The fourth electron miniband of a nonpolar GaN/AlGaN superlattice with ten layers in 12.1 nm

At zero in-plane momentum, an electron's envelope u(z) has H = −(d/dz) p (d/dz) + V, with p = (38.1/m) meV nm² for a relative mass m. These model layers repeat without end:

layer | material | d (nm) | V (meV) | m
1 | Al0.5Ga0.5N | 0.5 | 850 | 0.26
2 | GaN | 1.5 | 0 | 0.2
3 | Al0.5Ga0.5N | 0.8 | 850 | 0.26
4 | GaN | 2 | 0 | 0.2
5 | Al0.25Ga0.75N | 0.5 | 400 | 0.23
6 | GaN | 1.5 | 0 | 0.2
7 | Al0.25Ga0.75N | 0.8 | 400 | 0.23
8 | Al0.1Ga0.9N | 2 | 160 | 0.21
9 | Al0.5Ga0.5N | 0.5 | 850 | 0.26
10 | GaN | 2 | 0 | 0.2

Enclose miniband 4 for all Bloch vectors, in meV.

All bounds are rounded outwards (lower ones down, upper ones up). Widths, gaps and percentages come from the printed bounds.

A free (Neumann) cut lets u jump, so it can only lower the levels. A hard (Dirichlet) one forces u = 0, and can only raise them. Neither leaves any dependence on the Bloch vector. Cutting all ten interfaces leaves boxes with levels V + p(jπ/d)², from j = 0 if free and j = 1 if hard. Here p ≈ 146.538, 190.50, 146.538, 190.50, 165.652, 190.50, 165.652, 181.43, 146.538, 190.50 and pπ²/d² ≈ 5785.1, 835.63, 2259.8, 470.04, 6539.7, 835.63, 2554.6, 447.66, 5785.1, 470.04. Rounded outwards, the free levels start 0, 0, 0, 0, 160 and the hard ones 471, 471, 608, 836, 836.

Cutting through the middles of layers 1, 3, 5, 7 and 9 leaves five wells.

between layers | lowest free levels ≥ | lowest hard levels ≤
1 and 3 | 192.4, 842.2 | 393.6, 1596.4
3 and 5 | 106.0, 539.7 | 263.3, 1060.7
5 and 7 | 105.3, 620.8 | 396.3, 1598.5
7 and 9 | 240.1 | 408.1
9 and 1 | 126.3, 588.1 | 283.1, 1142.1

Sorted, these put miniband 4 in [192.4, 396.3] and miniband 5 above 240.1, which doesn't separate them.

Each level is certified by a count. A layer's solution with end values u and w gives ⟨H − E⟩ = a(u² + w²) − 2buw, where q = √(|E − V|/p), a = pq cot qd and b = pq/sin qd (hyperbolic if E < V). Adding these forms gives an exact Schur complement, a cyclic matrix in which neighbouring interfaces couple by −b (the last by +b if u is antiperiodic). So the levels below E number Σ ⌊qd/π⌋, over layers with E > V, plus that matrix's negative pivots (Wittrick–Williams).

By Floquet theory the bottom of miniband 4 is the fourth antiperiodic level. At E = 284.3, with p and q unrounded in the later columns:

layer | E − V | q | qd | a | b
1 | −565.7 | 1.9648 | 0.982 | 381.80 | 250.75
2 | 284.3 | 1.2216 | 1.832 | −62.32 | 240.92
3 | −565.7 | 1.9648 | 1.572 | 313.87 | 124.97
4 | 284.3 | 1.2216 | 2.443 | −277.24 | 361.97
5 | −115.7 | 0.8357 | 0.418 | 350.37 | 321.86
6 | 284.3 | 1.2216 | 1.832 | −62.32 | 240.92
7 | −115.7 | 0.8357 | 0.669 | 237.04 | 192.41
8 | 124.3 | 0.8277 | 1.655 | −12.74 | 150.71
9 | −565.7 | 1.9648 | 0.982 | 381.80 | 250.75
10 | 284.3 | 1.2216 | 2.443 | −277.24 | 361.97

From the interface before layer 1, the diagonal is 104.56, 319.48, 251.55, 36.63, 73.13, 288.05, 174.72, 224.30, 369.06, 104.56 and the corner entry 361.97. These rounded entries have pivots 105, −282, 457, 2.5, −52506, 290, −25.4, 1681, 356, 0.65, of the same signs as the exact ones, so the count is 0 + 3 = 3 and the bottom is above 284.3.

The top of miniband 4 is the fourth periodic level. At E = 303.4:

layer | E − V | q | qd | a | b
1 | −546.6 | 1.9313 | 0.966 | 378.97 | 252.04
2 | 303.4 | 1.2620 | 1.893 | −80.26 | 253.45
3 | −546.6 | 1.9313 | 1.545 | 309.99 | 126.49
4 | 303.4 | 1.2620 | 2.524 | −338.48 | 415.17
5 | −96.6 | 0.7636 | 0.382 | 347.25 | 323.39
6 | 303.4 | 1.2620 | 1.893 | −80.26 | 253.45
7 | −96.6 | 0.7636 | 0.611 | 232.21 | 194.72
8 | 143.4 | 0.8890 | 1.778 | −33.92 | 164.83
9 | −546.6 | 1.9313 | 0.966 | 378.97 | 252.04
10 | 303.4 | 1.2620 | 2.524 | −338.48 | 415.17

From the interface before layer 1, the diagonal is 40.49, 298.71, 229.73, −28.49, 8.77, 266.99, 151.95, 198.29, 345.05, 40.49 and the corner entry −415.17. These rounded entries have pivots 40.5, −1270, 280, −85.6, 2023, 215, −146, 457, 286, −0.89, of the same signs as the exact ones, so the count is 0 + 4 = 4 and the top is below 303.4.

Bisecting on the same count gives the levels for each choice of cut:

cut at | bottom ≥ | top ≤ | excess over the last row's width | time
every interface | 0 | 836 | 4298% | –
every barrier | 192.4 | 396.3 | 973% | 0.8 s
middle of layer 1 only | 248.3 | 336.4 | 363% | 0.1 s on average
middle of layer 2 only | 282.6 | 347.6 | 242% | –
middle of layer 3 only | 263.5 | 317.6 | 185% | –
middle of layer 4 only | 252.1 | 339.1 | 358% | –
middle of layer 5 only | 284.3 | 304.5 | 6.3% | –
middle of layer 6 only | 270.5 | 322.6 | 174% | –
middle of layer 7 only | 262.3 | 325.1 | 230% | –
middle of layer 8 only | 283.43 | 303.39 | 5.0% | –
middle of layer 9 only | 284.3 | 317.2 | 73% | –
middle of layer 10 only | 240.2 | 337.6 | 412% | –
no cut | 284.34 | 303.35 | – | 0.1 s

The free cut in layer 1 loses about 36 at the bottom. Adding γu² just after it and subtracting γu² just before it changes nothing in the uncut crystal, but makes the bound 271.37 at γ = 190, 284.34 at γ = 380 and 258.36 at γ = 760 meV nm. These γ are chosen from the uncut crystal's edge state, as about half, once and twice its p(du/dz)/u ≈ 382 there.

With no cut, the bottom is also at most 284.35 and the top at least 303.34, so the width lies in [18.99, 19.01]. Miniband 3 ends in [240.07, 240.08], so the gap below lies in [44.26, 44.28]. Miniband 5 starts in [348.36, 348.37], so the gap above lies in [45.01, 45.03].